# Anderson's bound from overlapping clusters, with boundary terms: two C–H σ bonds and one lone pair of chlorofluoromethane

Chlorofluoromethane (CH₂ClF, SMILES FCCl). Bond lengths in Å: C–H4, C–H5 1.09. We keep 6 electrons in 5 atom-centred combinations of RHF/6-31G* orbitals, and freeze the other 28. They are 1 = sp(C→H4), 2 = s(H4), 3 = sp(C→H5), 4 = s(H5), 5 = p(Cl). Only the Coulomb integrals (pp|qq) and the larger exchange integrals (pq|pq) are kept, and the mean field of the others is included in h. Off-diagonal elements of h that are smaller than 30 millihartree are dropped.

H = Σ h_pq E_pq + ½ Σ (pq|rs) (E_pq E_rs − δ_qr E_ps), where E_pq = a†_p↑ a_q↑ + a†_p↓ a_q↓. It is defined by these rounded integrals, in units of 10 millihartree, with h_pq = h_qp and (pq|rs) = (qp|rs) = (rs|pq). Any others are zero.
h11 = −264, h22 = −199, h33 = −264, h44 = −199, h55 = −196, h12 = −41, h13 = −7, h14 = −4, h15 = 6, h23 = −4, h24 = −7, h34 = −41, h35 = −6
(11|11) = 82, (11|22) = 50, (11|33) = 65, (11|44) = 37, (11|55) = 26, (22|22) = 81, (22|33) = 37, (22|44) = 26, (22|55) = 21, (33|33) = 82, (33|44) = 50, (33|55) = 26, (44|44) = 81, (44|55) = 21, (55|55) = 53
(13|13) = 6

Proved bounds are rounded outwards, and the gaps between them come from the printed numbers. Means, estimates and other approximate numbers below are rounded one at a time, so a list of them can miss its exact total in the last digit, and one that shows as zero may just be small. The bounds and gains that are used to compare choices come from unrounded coefficients, so a proof with rounded ones can differ from them. Choices that are combined are tuned again together, so their gains do not simply add.

The aim is to bound the lowest energy E of 6 electrons from below. If H is a sum of terms H_c on small clusters, and each has the lowest level e_c, then every H_c − e_c is a sum of squares, and E ≥ Σ e_c. Let z1 = E_11 − 1 be the excess of electrons in orbital 1, S1 its spin, T12 = E_12 + E_21 a hop and P12 = (E_12² + E_21²)/2 a pair hop, and so on.

## A trial state

For an upper bound use a Gutzwiller state ψ. Start from the determinant with these molecular orbitals, given as unnormalized combinations of orbitals 1 to 5:
two electrons in each of (25, 24, 0, 0, 0), (0, 0, 25, 24, 0) and (−1, 2, 1, −2, 50)
Expand it in occupations of the original orbitals, and multiply each term by g_p for every doubly occupied p, with g = (0.95, 0.75, 0.95, 0.75, 0.9).
Summing exactly over its determinants gives ⟨z⟩ ≈ (0.13, −0.13, 0.13, −0.13, 0.99) and E ≤ −953.70.

## Making H short-ranged

Choose a few clusters so that every hop and exchange integral lies in one, preferring those whose couplings are strong and share an orbital: A = {1, 2, 3, 4} and B = {1, 2, 3, 5}. We allow at most three clusters of four orbitals, and stop sooner if an extra one would add little in that respect.
In terms of the z, H has the constant −766, the linear terms −48 z1 − 24.5 z2 − 48 z3 − 24.5 z4 − 75.5 z5, and the repulsion ½ Σ J_pq z_p z_q, with J_pq = (pp|qq) − ½ (pq|pq) for p ≠ q and J_pp = (pp|pp). An exchange integral also contributes (pq|pq)(P_pq − 2 S_p·S_q). The repulsion reaches beyond the clusters, so split it into a part that fits inside them and a long-ranged part W(z) that is a sum of squares when the charges add up to zero. The more is kept inside, the less is lost with W. Tuned numerically for clusters that share each term equally, and rounded, the part inside is
11.7 z1² + 19.7 z2² + 1.2 z3² + 0.5 z4² + 41.8 z5² − 4.2 z1 z3 − 29.6 z1 z4 + 12.2 z1 z5 − 20.5 z2 z3 − 31.9 z2 z4 + 15.6 z2 z5 − 29.7 z3 z4 + 5.4 z3 z5
Exact elimination shows that the rest, W, is nonnegative for charges that add up to zero. So W(z − m) ≥ 0 for m = (0.1, −0.1, 0.1, −0.1, 1), which is near ⟨z⟩ and has the same sum as z. Dropping that square leaves W(z) − W(z − m), which has at most a constant and terms that are linear in z. Since Σ z = 1, we can also take a tuned chemical potential μ = −9.9 from every linear term and put it in the constant, which matters because the number of electrons in a cluster is not fixed. Then
H ≥ −761.402 − 23.48 z1 − 8.4 z2 − 16.64 z3 + 7.24 z4 − 95.4 z5 + 11.7 z1² + 19.7 z2² + 1.2 z3² + 0.5 z4² + 41.8 z5² − 4.2 z1 z3 − 29.6 z1 z4 + 12.2 z1 z5 − 20.5 z2 z3 − 31.9 z2 z4 + 15.6 z2 z5 − 29.7 z3 z4 + 5.4 z3 z5 − 41 T12 − 7 T13 − 12 S1·S3 + 6 P13 − 4 T14 + 6 T15 − 4 T23 − 7 T24 − 41 T34 − 6 T35

## Equal shares

Divide each term about equally among the clusters that contain it:
HA = −11.7 z1 − 4.2 z2 − 8.3 z3 + 7.24 z4 + 5.8 z1² + 9.8 z2² + 0.6 z3² + 0.5 z4² − 20.5 T12 − 2.1 z1 z3 − 3.5 T13 − 6 S1·S3 + 3 P13 − 29.6 z1 z4 − 4 T14 − 10.3 z2 z3 − 2 T23 − 31.9 z2 z4 − 7 T24 − 29.7 z3 z4 − 41 T34
HB = −11.78 z1 − 4.2 z2 − 8.34 z3 − 95.4 z5 + 5.9 z1² + 9.9 z2² + 0.6 z3² + 41.8 z5² − 20.5 T12 − 2.1 z1 z3 − 3.5 T13 − 6 S1·S3 + 3 P13 + 12.2 z1 z5 + 6 T15 − 10.2 z2 z3 − 2 T23 + 15.6 z2 z5 + 5.4 z3 z5 − 6 T35

| cluster | lowest level, rounded down, with its three best numbers of electrons |
| --- | --- |
| A | −103.7 with 4 (singlet); −90.52 with 5 (doublet); −103.86 with 8 (singlet) |
| B | −90.56 with 4 (singlet); −90.6 with 5 (doublet); −90.65 with 6 (singlet) |

So E ≥ −761.402 − 103.86 − 90.65 = −955.912.

## Where the clusters disagree

The bound can be low because we dropped a square, or because the separate ground states of the clusters fail to fit together into one state of all the electrons. To fit, they must at least agree about the orbitals that they share. We compare seven types of operator on those orbitals: charges, squared charges, products of charges, hops, spin couplings, pair hops and hops times charges, by which we mean (z_p + z_q) T_pq. Here are the means in those ground states, for up to three operators of each type, on which they differ most.

| operator | in each cluster | in ψ |
| --- | --- | --- |
| z1 | 1.00 in A, 0.04 in B | 0.13 |
| z2 | 1.00 in A, −0.02 in B | −0.13 |
| z1² | 1.00 in A, 0.41 in B | 0.43 |
| z2² | 1.00 in A, 0.41 in B | 0.43 |
| z1 z2 | 1.00 in A, −0.40 in B | −0.43 |
| T12 | 0.00 in A, 1.94 in B | 1.95 |
| S1·S2 | 0.00 in A, −0.44 in B | −0.43 |
| P12 | 0.00 in A, 0.40 in B | 0.41 |
| z1 z3 | 1.00 in A, 0.03 in B | 0.02 |
| T13 | 0.00 in A, 0.14 in B | 0.00 |
| (z1 + z3) T13 | 0.00 in A, 0.09 in B | 0.00 |
| z2 z3 | 1.00 in A, −0.02 in B | −0.02 |
| T23 | 0.00 in A, −0.13 in B | 0.00 |
| (z2 + z3) T23 | 0.00 in A, −0.05 in B | 0.00 |

Adding x times an operator to one cluster and taking it from another leaves the sum unchanged. To first order it raises the bound by x times the difference of the means, so it should be added where its mean is larger. But that holds only until another level of a cluster becomes its lowest, which can be almost at once, as tuning μ tends to leave two levels nearly tied. So the means are only a guide. Even operators that aren't in H can be moved.

Here is the bound when some types of operator may be moved in the best way, with μ and the split of the repulsion tuned again each time (computed, not proved). With exactly equal shares it is about −955.62, and all the types together would give about −954.06. To find which of them matter, add them one at a time, best first. Stop at four, or once all the rest would gain less than 1 millihartree or 8% of the remaining gap to the upper bound. Besides rounding, two things can make a proof fall short of these bounds: its tuning favours small coefficients, and leaves W a safety margin.

Alone: charges, −954.85; squared charges, −955.48; products of charges, −955.25; hops, −954.30; spin couplings, −955.46; pair hops, −955.60; hops times charges, −955.22. Take the hops.

Adding next: charges, −954.09; squared charges, −954.22; products of charges, −954.18; spin couplings, −954.24; pair hops, −954.26; hops times charges, −954.28. Take the charges.

## A second bound

Tuned again for that choice, and rounded, the part inside is
7.6 z1² + 23.8 z2² + 0.3 z3² + 15.7 z4² + 26.7 z5² − 9.1 z1 z4 − 4.5 z1 z5 − 8.2 z2 z3 − 3.2 z2 z4 + 7.3 z2 z5 − 15.4 z3 z4 − 10.9 z3 z5
Exact elimination shows that the new W is also nonnegative for charges that add up to zero. With the same m, and μ = 19.9,
H ≥ −749.171 − 34.13 z1 − 27.44 z2 − 27.72 z3 − 20.13 z4 − 92.53 z5 + 7.6 z1² + 23.8 z2² + 0.3 z3² + 15.7 z4² + 26.7 z5² − 9.1 z1 z4 − 4.5 z1 z5 − 8.2 z2 z3 − 3.2 z2 z4 + 7.3 z2 z5 − 15.4 z3 z4 − 10.9 z3 z5 − 41 T12 − 7 T13 − 12 S1·S3 + 6 P13 − 4 T14 + 6 T15 − 4 T23 − 7 T24 − 41 T34 − 6 T35

Letting the hops and charges move, and rounding, gives
HA = −22.6 z1 − 13.4 z2 − 37.5 z3 − 20.13 z4 + 3.8 z1² + 11.9 z2² + 0.1 z3² + 15.7 z4² − 20.4 T12 − 7.5 T13 − 6 S1·S3 + 3 P13 − 9.1 z1 z4 − 4 T14 − 4.1 z2 z3 − 4 T23 − 3.2 z2 z4 − 7 T24 − 15.4 z3 z4 − 41 T34
HB = −11.53 z1 − 14.04 z2 + 9.78 z3 − 92.53 z5 + 3.8 z1² + 11.9 z2² + 0.2 z3² + 26.7 z5² − 20.6 T12 + 0.5 T13 − 6 S1·S3 + 3 P13 − 4.5 z1 z5 + 6 T15 − 4.1 z2 z3 + 7.3 z2 z5 − 10.9 z3 z5 − 6 T35

| cluster | lowest level, rounded down, with its three best numbers of electrons |
| --- | --- |
| A | −103.48 with 4 (singlet); −103.49 with 5 (doublet); −103.49 with 6 (singlet) |
| B | −101.59 with 4 (singlet); −101.6 with 5 (doublet); −101.5 with 6 (singlet) |

So E ≥ −749.171 − 103.49 − 101.6 = −954.261.

The lower bound is at most 0.57 below the upper bound. Evaluating each nonnegative part in ψ shows where that slack lies.

| part | slack |
| --- | --- |
| the dropped square W(z − m) | 0.11 |
| cluster A, above its lowest level | 0.25 |
| cluster B, above its lowest level | 0.20 |
| rounding of the total and of the rows above | 0.01 |

## Result

So, rounding outwards, −954.27 ≤ E ≤ −953.70 is proved for this Hamiltonian. The window is 0.57 wide (about 5.7 millihartree). Diagonalizing in floating point gives E ≈ −954.00, which isn't part of the proof.

# The same method for two C–H σ bonds and one lone pair of chlorofluoromethane with its C–H4 and C–H5 bonds stretched to 1.25 Å

Chlorofluoromethane (CH₂ClF, SMILES FCCl), with its C–H4 and C–H5 bonds stretched from 1.09 to 1.25 Å. We keep 6 electrons in 5 atom-centred combinations of RHF/6-31G* orbitals, and freeze the other 28. They are 1 = sp(C→H4), 2 = s(H4), 3 = sp(C→H5), 4 = s(H5), 5 = p(Cl). Only the Coulomb integrals (pp|qq) and the larger exchange integrals (pq|pq) are kept, and the mean field of the others is included in h. Off-diagonal elements of h that are smaller than 30 millihartree are dropped.

H = Σ h_pq E_pq + ½ Σ (pq|rs) (E_pq E_rs − δ_qr E_ps), where E_pq = a†_p↑ a_q↑ + a†_p↓ a_q↓. It is defined by these rounded integrals, in units of 10 millihartree, with h_pq = h_qp and (pq|rs) = (qp|rs) = (rs|pq). Any others are zero.
h11 = −254, h22 = −192, h33 = −254, h44 = −192, h55 = −194, h12 = −32, h13 = −8, h14 = −4, h15 = 6, h23 = −4, h24 = −5, h34 = −32, h35 = −6
(11|11) = 80, (11|22) = 46, (11|33) = 62, (11|44) = 34, (11|55) = 26, (22|22) = 77, (22|33) = 34, (22|44) = 23, (22|55) = 20, (33|33) = 80, (33|44) = 46, (33|55) = 26, (44|44) = 77, (44|55) = 20, (55|55) = 53
(13|13) = 6

The aim is to bound the lowest energy E of 6 electrons from below.

## A trial state

For an upper bound use a Gutzwiller state ψ. Start from the determinant with these molecular orbitals, given as unnormalized combinations of orbitals 1 to 5:
two electrons in each of (44, 50, 1, −1, −1), (1, −1, 44, 50, 1) and (−1, 1, 1, −1, 25)
Expand it in occupations of the original orbitals, and multiply each term by g_p for every doubly occupied p, with g = (1, 0.6, 1, 0.6, 0.85).
Summing exactly over its determinants gives ⟨z⟩ ≈ (0.10, −0.09, 0.10, −0.09, 0.99) and E ≤ −902.86.

## Making H short-ranged

Choose a few clusters so that every hop and exchange integral lies in one, preferring those whose couplings are strong and share an orbital: A = {1, 2, 3, 4} and B = {1, 2, 3, 5}. We allow at most three clusters of four orbitals, and stop sooner if an extra one would add little in that respect.
In terms of the z, H has the constant −752, the linear terms −49 z1 − 30.5 z2 − 49 z3 − 30.5 z4 − 75.5 z5, and the repulsion ½ Σ J_pq z_p z_q, with J_pq = (pp|qq) − ½ (pq|pq) for p ≠ q and J_pp = (pp|pp). An exchange integral also contributes (pq|pq)(P_pq − 2 S_p·S_q). The repulsion reaches beyond the clusters, so split it into a part that fits inside them and a long-ranged part W(z) that is a sum of squares when the charges add up to zero. Tuned numerically for clusters that share each term equally, and rounded, the part inside is
12.5 z1² + 19.9 z2² + 1.7 z3² + 4.5 z4² + 35.3 z5² − 2.9 z1 z3 − 23.8 z1 z4 + 7.5 z1 z5 − 18.5 z2 z3 − 25.5 z2 z4 + 10.4 z2 z5 − 26.2 z3 z4 + 2 z3 z5
Exact elimination shows that the rest, W, is nonnegative for charges that add up to zero. So W(z − m) ≥ 0 for m = (0.1, −0.1, 0.1, −0.1, 1), which is near ⟨z⟩ and has the same sum as z. Dropping that square leaves W(z) − W(z − m), which has at most a constant and terms that are linear in z. Since Σ z = 1, we can also take a tuned chemical potential μ = −13.7 from every linear term and put it in the constant, which matters because the number of electrons in a cluster is not fixed. Then
H ≥ −758.193 − 15.49 z1 − 5.92 z2 − 9.92 z3 + 4.55 z4 − 78.11 z5 + 12.5 z1² + 19.9 z2² + 1.7 z3² + 4.5 z4² + 35.3 z5² − 2.9 z1 z3 − 23.8 z1 z4 + 7.5 z1 z5 − 18.5 z2 z3 − 25.5 z2 z4 + 10.4 z2 z5 − 26.2 z3 z4 + 2 z3 z5 − 32 T12 − 8 T13 − 12 S1·S3 + 6 P13 − 4 T14 + 6 T15 − 4 T23 − 5 T24 − 32 T34 − 6 T35

## Equal shares

Divide each term about equally among the clusters that contain it:
HA = −7.7 z1 − 3 z2 − 5 z3 + 4.55 z4 + 6.3 z1² + 9.9 z2² + 0.8 z3² + 4.5 z4² − 16 T12 − 1.4 z1 z3 − 4 T13 − 6 S1·S3 + 3 P13 − 23.8 z1 z4 − 4 T14 − 9.3 z2 z3 − 2 T23 − 25.5 z2 z4 − 5 T24 − 26.2 z3 z4 − 32 T34
HB = −7.79 z1 − 2.92 z2 − 4.92 z3 − 78.11 z5 + 6.2 z1² + 10 z2² + 0.9 z3² + 35.3 z5² − 16 T12 − 1.5 z1 z3 − 4 T13 − 6 S1·S3 + 3 P13 + 7.5 z1 z5 + 6 T15 − 9.2 z2 z3 − 2 T23 + 10.4 z2 z5 + 2 z3 z5 − 6 T35

| cluster | lowest level, rounded down, with its three best numbers of electrons |
| --- | --- |
| A | −75.87 with 4 (singlet); −64.91 with 7 (doublet); −75.85 with 8 (singlet) |
| B | −71.02 with 4 (singlet); −71.03 with 5 (doublet); −70.89 with 6 (singlet) |

So E ≥ −758.193 − 75.87 − 71.03 = −905.093.

## Where the clusters disagree

The bound can be low because we dropped a square, or because the separate ground states of the clusters fail to fit together into one state of all the electrons. Here are the means in those ground states, for up to three operators of each type, on which they differ most.

| operator | in each cluster | in ψ |
| --- | --- | --- |
| z1 | 0.07 in A, 0.10 in B | 0.10 |
| z2 | −0.07 in A, −0.15 in B | −0.09 |
| z3² | 0.39 in A, 0.08 in B | 0.38 |
| T12 | 1.93 in A, 1.86 in B | 1.92 |
| S1·S2 | −0.46 in A, −0.42 in B | −0.46 |
| P12 | 0.37 in A, 0.35 in B | 0.37 |
| (z1 + z2) T12 | 0.00 in A, −0.05 in B | 0.01 |
| T13 | −0.04 in A, 0.36 in B | 0.08 |
| (z1 + z3) T13 | 0.01 in A, 0.15 in B | 0.01 |
| z2 z3 | 0.01 in A, −0.03 in B | −0.01 |
| T23 | −0.07 in A, 0.28 in B | 0.00 |
| (z2 + z3) T23 | 0.01 in A, 0.15 in B | 0.01 |

Here is the bound when some types of operator may be moved in the best way, with μ and the split of the repulsion tuned again each time (computed, not proved). With exactly equal shares it is about −904.98, and all the types together would give about −903.22.

Alone: charges, −903.97; squared charges, −904.80; products of charges, −904.47; hops, −903.55; spin couplings, −904.72; pair hops, −904.93; hops times charges, −904.47. Take the hops.

Adding next: charges, −903.28; squared charges, −903.46; products of charges, −903.43; spin couplings, −903.47; pair hops, −903.51; hops times charges, −903.52. Take the charges.

## A second bound

Tuned again for that choice, and rounded, the part inside is
16.6 z1² + 32.1 z2² + 0.4 z3² + 21.1 z4² + 23.8 z5² + 16.3 z1 z2 − 3.9 z1 z3 − 6.8 z1 z4 − 11.9 z2 z3 − 0.7 z2 z4 + 11.1 z2 z5 − 10.9 z3 z4 − 16.2 z3 z5
Exact elimination shows that the new W is also nonnegative for charges that add up to zero. With the same m, and μ = 11.2,
H ≥ −747.431 − 30.28 z1 − 28.89 z2 − 14.07 z3 − 17.78 z4 − 77.37 z5 + 16.6 z1² + 32.1 z2² + 0.4 z3² + 21.1 z4² + 23.8 z5² + 16.3 z1 z2 − 3.9 z1 z3 − 6.8 z1 z4 − 11.9 z2 z3 − 0.7 z2 z4 + 11.1 z2 z5 − 10.9 z3 z4 − 16.2 z3 z5 − 32 T12 − 8 T13 − 12 S1·S3 + 6 P13 − 4 T14 + 6 T15 − 4 T23 − 5 T24 − 32 T34 − 6 T35

Letting the hops and charges move, and rounding, gives
HA = −20.7 z1 − 14.4 z2 − 29.1 z3 − 17.78 z4 + 8.3 z1² + 16.1 z2² + 0.2 z3² + 21.1 z4² + 8.2 z1 z2 − 16 T12 − 1.9 z1 z3 − 7.5 T13 − 6 S1·S3 + 3 P13 − 6.8 z1 z4 − 4 T14 − 6 z2 z3 − 3.8 T23 − 0.7 z2 z4 − 5 T24 − 10.9 z3 z4 − 32 T34
HB = −9.58 z1 − 14.49 z2 + 15.03 z3 − 77.37 z5 + 8.3 z1² + 16 z2² + 0.2 z3² + 23.8 z5² + 8.1 z1 z2 − 16 T12 − 2 z1 z3 − 0.5 T13 − 6 S1·S3 + 3 P13 + 6 T15 − 5.9 z2 z3 − 0.2 T23 + 11.1 z2 z5 − 16.2 z3 z5 − 6 T35

| cluster | lowest level, rounded down, with its three best numbers of electrons |
| --- | --- |
| A | −75.94 with 4 (singlet); −75.92 with 5 (doublet); −75.83 with 6 (singlet) |
| B | −80.01 with 4 (singlet); −80.02 with 5 (doublet); −80.02 with 6 (singlet) |

So E ≥ −747.431 − 75.94 − 80.02 = −903.391.

The lower bound is at most 0.54 below the upper bound.

| part | slack |
| --- | --- |
| the dropped square W(z − m) | 0.08 |
| cluster A, above its lowest level | 0.28 |
| cluster B, above its lowest level | 0.18 |

## Result

So, rounding outwards, −903.40 ≤ E ≤ −902.86 is proved for this Hamiltonian. The window is 0.54 wide (about 5.4 millihartree). Diagonalizing in floating point gives E ≈ −903.18, which isn't part of the proof.

# The same method for 6 electrons in 5 orbitals of chlorofluoromethane with its C–H4 and C–H5 bonds stretched to 1.90 Å

Chlorofluoromethane (CH₂ClF, SMILES FCCl), with its C–H4 and C–H5 bonds stretched from 1.09 to 1.90 Å. We keep 6 electrons in 5 atom-centred combinations of RHF/6-31G* orbitals, and freeze the other 28. They are 1 = p(C), 2 = s(H4), 3 = s(H5), 4 = sp(C), 5 = p(Cl). Only the Coulomb integrals (pp|qq) and the larger exchange integrals (pq|pq) are kept, and the mean field of the others is included in h. Off-diagonal elements of h that are smaller than 30 millihartree are dropped.

H = Σ h_pq E_pq + ½ Σ (pq|rs) (E_pq E_rs − δ_qr E_ps), where E_pq = a†_p↑ a_q↑ + a†_p↓ a_q↓. It is defined by these rounded integrals, in units of 10 millihartree, with h_pq = h_qp and (pq|rs) = (qp|rs) = (rs|pq). Any others are zero.
h11 = −216, h22 = −164, h33 = −164, h44 = −242, h55 = −189, h12 = 10, h13 = −10, h15 = −8, h24 = −14, h34 = −14
(11|11) = 63, (11|22) = 29, (11|33) = 29, (11|44) = 58, (11|55) = 27, (22|22) = 64, (22|33) = 17, (22|44) = 30, (22|55) = 18, (33|33) = 64, (33|44) = 30, (33|55) = 18, (44|44) = 71, (44|55) = 24, (55|55) = 54
(14|14) = 10

The aim is to bound the lowest energy E of 6 electrons from below.

## A trial state

For an upper bound use a Gutzwiller state ψ. Start from the determinant with these molecular orbitals, given as unnormalized combinations of orbitals 1 to 5:
two electrons in each of (−16, 20, −20, 0, −1), (0, 3, 3, 4, 0) and (2, 1, −1, 0, 20)
Expand it in occupations of the original orbitals, and multiply each term by g_p for every doubly occupied p, with g = (0.85, 0.35, 0.35, 1, 0.75).
Summing exactly over its determinants gives ⟨z⟩ ≈ (−0.17, −0.08, −0.08, 0.37, 0.97) and E ≤ −796.64.

## Making H short-ranged

Choose a few clusters so that every hop and exchange integral lies in one, preferring those whose couplings are strong and share an orbital: A = {1, 2, 3, 4} and B = {1, 2, 3, 5}. We allow at most three clusters of four orbitals, and stop sooner if an extra one would add little in that respect.
In terms of the z, H has the constant −700, the linear terms −46.5 z1 − 38 z2 − 38 z3 − 69.5 z4 − 75 z5, and the repulsion ½ Σ J_pq z_p z_q, with J_pq = (pp|qq) − ½ (pq|pq) for p ≠ q and J_pp = (pp|pp). An exchange integral also contributes (pq|pq)(P_pq − 2 S_p·S_q). The repulsion reaches beyond the clusters, so split it into a part that fits inside them and a long-ranged part W(z) that is a sum of squares when the charges add up to zero. Tuned numerically for clusters that share each term equally, and rounded, the part inside is
9.6 z1² + 14.7 z2² + 14.7 z3² + 9.7 z4² + 28.7 z5² − 10.1 z1 z2 − 10.1 z1 z3 + 5.4 z1 z4 + 7 z1 z5 − 17.6 z2 z3 − 13 z2 z4 + 2.5 z2 z5 − 13 z3 z4 + 2.5 z3 z5
Exact elimination shows that the rest, W, is nonnegative for charges that add up to zero. So W(z − m) ≥ 0 for m = (−0.2, −0.1, −0.1, 0.4, 1), which is near ⟨z⟩ and has the same sum as z. Dropping that square leaves W(z) − W(z − m), which has at most a constant and terms that are linear in z. Since Σ z = 1, we can also take a tuned chemical potential μ = −17.7 from every linear term and put it in the constant, which matters because the number of electrons in a cluster is not fixed. Then
H ≥ −718.512 − 6.34 z1 − 2.34 z2 − 2.34 z3 − 25.28 z4 − 58.2 z5 + 9.6 z1² + 14.7 z2² + 14.7 z3² + 9.7 z4² + 28.7 z5² − 10.1 z1 z2 − 10.1 z1 z3 + 5.4 z1 z4 + 7 z1 z5 − 17.6 z2 z3 − 13 z2 z4 + 2.5 z2 z5 − 13 z3 z4 + 2.5 z3 z5 + 10 T12 − 10 T13 − 20 S1·S4 + 10 P14 − 8 T15 − 14 T24 − 14 T34

## Equal shares

Divide each term about equally among the clusters that contain it:
HA = −3.2 z1 − 1.2 z2 − 1.2 z3 − 25.28 z4 + 4.8 z1² + 7.3 z2² + 7.3 z3² + 9.7 z4² − 5 z1 z2 + 5 T12 − 5 z1 z3 − 5 T13 + 5.4 z1 z4 − 20 S1·S4 + 10 P14 − 8.8 z2 z3 − 13 z2 z4 − 14 T24 − 13 z3 z4 − 14 T34
HB = −3.14 z1 − 1.14 z2 − 1.14 z3 − 58.2 z5 + 4.8 z1² + 7.4 z2² + 7.4 z3² + 28.7 z5² − 5.1 z1 z2 + 5 T12 − 5.1 z1 z3 − 5 T13 + 7 z1 z5 − 8 T15 − 8.8 z2 z3 + 2.5 z2 z5 + 2.5 z3 z5

| cluster | lowest level, rounded down, with its three best numbers of electrons |
| --- | --- |
| A | −41.01 with 4 (singlet); −40.66 with 7 (doublet); −41.18 with 8 (singlet) |
| B | −38.35 with 2 (singlet); −38.25 with 4 (singlet); −38.22 with 5 (doublet) |

So E ≥ −718.512 − 41.18 − 38.35 = −798.042.

## Where the clusters disagree

The bound can be low because we dropped a square, or because the separate ground states of the clusters fail to fit together into one state of all the electrons. Here are the means in those ground states, for up to three operators of each type, on which they differ most.

| operator | in each cluster | in ψ |
| --- | --- | --- |
| z1 | 1.00 in A, −0.94 in B | −0.17 |
| z2 | 1.00 in A, −1.00 in B | −0.08 |
| z3 | 1.00 in A, −1.00 in B | −0.08 |
| z1² | 1.00 in A, 0.94 in B | 0.39 |
| z1 z2 | 1.00 in A, 0.94 in B | −0.10 |
| z1 z3 | 1.00 in A, 0.94 in B | −0.10 |

Here is the bound when some types of operator may be moved in the best way, with μ and the split of the repulsion tuned again each time (computed, not proved). With exactly equal shares it is about −797.67, and all the types together would give about −796.73.

Alone: charges, −797.52; squared charges, −797.09; products of charges, −797.63; hops, −797.34; spin couplings, −797.63; pair hops, −797.56; hops times charges, −797.43. Take the squared charges.

Adding next: charges, −796.92; products of charges, −796.97; hops, −796.98; spin couplings, −796.83; pair hops, −796.90; hops times charges, −796.92. Take the spin couplings.

Adding next: charges, −796.75; products of charges, −796.77; hops, −796.80; pair hops, −796.81; hops times charges, −796.83. Take the charges.

## A second bound

Tuned again for that choice, and rounded, the part inside is
4.2 z1² + 19.4 z2² + 19.4 z3² + 12.5 z4² + 26 z5² − 10.8 z1 z2 − 10.8 z1 z3 + 2.7 z1 z4 − 1.3 z1 z5 − 8.1 z2 z3 − 5.5 z2 z4 + 4.5 z2 z5 − 5.5 z3 z4 + 4.5 z3 z5
Exact elimination shows that the new W is also nonnegative for charges that add up to zero. With the same m, and μ = −13.1,
H ≥ −715.343 − 3.86 z1 − 10.19 z2 − 10.19 z3 − 31.16 z4 − 58.66 z5 + 4.2 z1² + 19.4 z2² + 19.4 z3² + 12.5 z4² + 26 z5² − 10.8 z1 z2 − 10.8 z1 z3 + 2.7 z1 z4 − 1.3 z1 z5 − 8.1 z2 z3 − 5.5 z2 z4 + 4.5 z2 z5 − 5.5 z3 z4 + 4.5 z3 z5 + 10 T12 − 10 T13 − 20 S1·S4 + 10 P14 − 8 T15 − 14 T24 − 14 T34

Letting the squared charges, spin couplings and charges move, and rounding, gives
HA = −6 z1 − 5.1 z2 − 5.1 z3 − 31.16 z4 + 1.9 z1² + 16 z2² + 16 z3² + 12.5 z4² − 5.4 z1 z2 + 5 T12 − 3.5 S1·S2 − 5.4 z1 z3 − 5 T13 − 3.5 S1·S3 + 2.7 z1 z4 − 20 S1·S4 + 10 P14 − 4 z2 z3 − 3.5 S2·S3 − 5.5 z2 z4 − 14 T24 − 5.5 z3 z4 − 14 T34
HB = 2.14 z1 − 5.09 z2 − 5.09 z3 − 58.66 z5 + 2.3 z1² + 3.4 z2² + 3.4 z3² + 26 z5² − 5.4 z1 z2 + 5 T12 + 3.5 S1·S2 − 5.4 z1 z3 − 5 T13 + 3.5 S1·S3 − 1.3 z1 z5 − 8 T15 − 4.1 z2 z3 + 3.5 S2·S3 + 4.5 z2 z5 + 4.5 z3 z5

| cluster | lowest level, rounded down, with its three best numbers of electrons |
| --- | --- |
| A | −36.68 with 4 (singlet); −36.69 with 5 (doublet); −36.68 with 6 (singlet) |
| B | −44.78 with 4 (singlet); −44.8 with 5 (doublet); −44.8 with 6 (singlet) |

So E ≥ −715.343 − 36.69 − 44.8 = −796.833.

The lower bound is at most 0.20 below the upper bound.

| part | slack |
| --- | --- |
| the dropped square W(z − m) | 0.05 |
| cluster A, above its lowest level | 0.07 |
| cluster B, above its lowest level | 0.07 |
| rounding of the total and of the rows above | 0.01 |

## Result

So, rounding outwards, −796.84 ≤ E ≤ −796.64 is proved for this Hamiltonian. The window is 0.20 wide (about 2.0 millihartree). Diagonalizing in floating point gives E ≈ −796.73, which isn't part of the proof.